Glauber dynamics of a lattice gas on the star lattice 3.12.12

Every site of the star lattice 3.12.12 (each site has 2 triangle bonds and 1 linking bond) has a particle (●) or none (○). A configuration's weight has a factor 1/3 per triangle bond with both ends occupied and 3 per linking bond with both ends occupied. At rate 1 each site is redrawn given the rest. Bound the generator's least nonzero decay rate Δ, for all large periodic systems whose sides are multiples of 6 cells.

All bounds and ranges are rounded outwards (lower limits down, upper ones up). The percentage width comes from the printed bounds.

Dobrushin's bound. A one-site difference between two coupled copies heals at rate 1. It spreads to a neighbour no faster than its influence, the total variation by which it changes that neighbour's law. So Δ ≥ 1 − Σ influence. Throughout, outside neighbours are treated as independent, even if shared or adjacent, which only adds cases. A site's law, as one neighbour (the partner) changes, with one row for each value of its odds:
other neighbours | odds ●:○ without the partner | P(●) if the partner is ●, ○ | influence
triangle bond:
triangle ●, linking ● | 1:1 | 1/4, 1/2 | 1/4
triangle ●, linking ○ | 1:3 | 1/10, 1/4 | 3/20
triangle ○, linking ● | 3:1 | 1/2, 3/4 | 1/4
linking bond:
triangle ●● | 1:9 | 1/4, 1/10 | 3/20
triangle ●○ | 1:3 | 1/2, 1/4 | 1/4
triangle ○○ | 1:1 | 3/4, 1/2 | 1/4
Here 1 − (2·1/4 + 1·1/4) gives Δ ≥ 1/4.

Pairs. Minus the generator is a sum H of projectors hₓ = 1 − (conditional average over site x), which commute unless adjacent, so H² ≥ H + Σ{h,h′} over bonds. Also {h,h′} ≥ −c(h + h′), with c the two sites' maximal correlation given the rest. The largest distinct values:
bond | their odds without each other | joint weights | c²
triangle | 1:1, 1:1 | [[1,3], [3,3]] | 6²/(4·6·4·6) = 1/16
linking | 1:3, 1:3 | [[1,1], [1,3]] | 2²/(2·4·2·4) = 1/16
So the largest c on each bond equals the largest influence, and this gains nothing on Dobrushin.

The coefficient of h may depend on the other sites, which h leaves alone. An exact check shows {h,h′} + ah + a′h′ ≥ 0 with these a, listed by the site's odds without its partner, for partner ●, ○:
linking bond: 1:9 → 0.12, 0.21; 1:3 → 0.22, 0.28; 1:1 → 0.3, 0.26
triangle bond: 1:1 → 0.3, 0.23; 1:3 → 0.26, 0.14; 3:1 → 0.28, 0.21
Over its bonds, a site's a add up to 0.12 + 2·0.3 = 0.72 amid triangle ●●, linking ●; 0.21 + 2·0.26 = 0.73 amid triangle ●●, linking ○; 0.22 + 0.23 + 0.28 = 0.73 amid triangle ●○, linking ●; 0.28 + 0.3 + 0.14 = 0.72 amid triangle ●○, linking ○; 0.3 + 2·0.21 = 0.72 amid triangle ○○, linking ●; 0.26 + 2·0.23 = 0.72 amid triangle ○○, linking ○. The largest possible sum is 0.73, so Δ ≥ 0.27.

Clusters. A semidefinite program shares the products in H² among the bonds and the connected sets of k sites, so that each set's Σb{h,h′} + Σah is ≥ 0 for every boundary. Then Δ ≥ 1 − Σa, summed over the sets that contain a site.
k | shapes | boundary cases | Δ ≥ (each a constant) | Δ ≥ (each a depends on the neighbours) | unknowns in the latter | seconds
2 | 2 | 12 | 0.249 | 0.290 | 12 | 0.01
3 | 2 | 34 | 0.499 | 0.512 | 42 | 0.04
4 | 3 | 63 | 0.508 | 0.518 | 72 | 0.3
5 | 3 | 114 | 0.512 | 0.521 | 119 | 4
Without the positive products of non-neighbours, k = 5 gives 0.517.

Upper bound. Δ ≤ ⟨H²⟩/⟨H⟩ for any test function. Take Σεₓuₓ, with u = 1, 0 on ●, ○ and ε having phases in multiples of π/3 whose differences have mean cosine −1/2 on triangle bonds and 1 on linking bonds (averaging over the pattern's symmetric images gives every such bond that mean). With dₓ = hₓuₓ, the ratio is 1 + 2Σ_bonds Re(ε*ε′)⟨dd′⟩/Σ_sites |ε|²⟨d²⟩. Each average lies between its extremes over all boundary conditions of a surrounding patch:
patch | ⟨d²⟩ | ⟨dd′⟩ triangle | ⟨dd′⟩ linking | Δ ≤
6 sites (0.01 s) | 0.19 to 0.213 | 0.0418 to 0.05 | −0.0514 to −0.0432 | 0.601
10 sites (0.01 s) | 0.2 to 0.208 | 0.0442 to 0.048 | −0.0505 to −0.047 | 0.562
14 sites (0.02 s) | 0.202 to 0.206 | 0.0454 to 0.0469 | −0.0499 to −0.0477 | 0.549
20 sites (0.4 s) | 0.203 to 0.206 | 0.0458 to 0.0466 | −0.0492 to −0.0484 | 0.543
Per cell, the last is 1 + (−6·0.0458 − 6·0.0484)/(6·0.206). So 0.521 ≤ Δ ≤ 0.543, a width of 4.1% of the upper bound.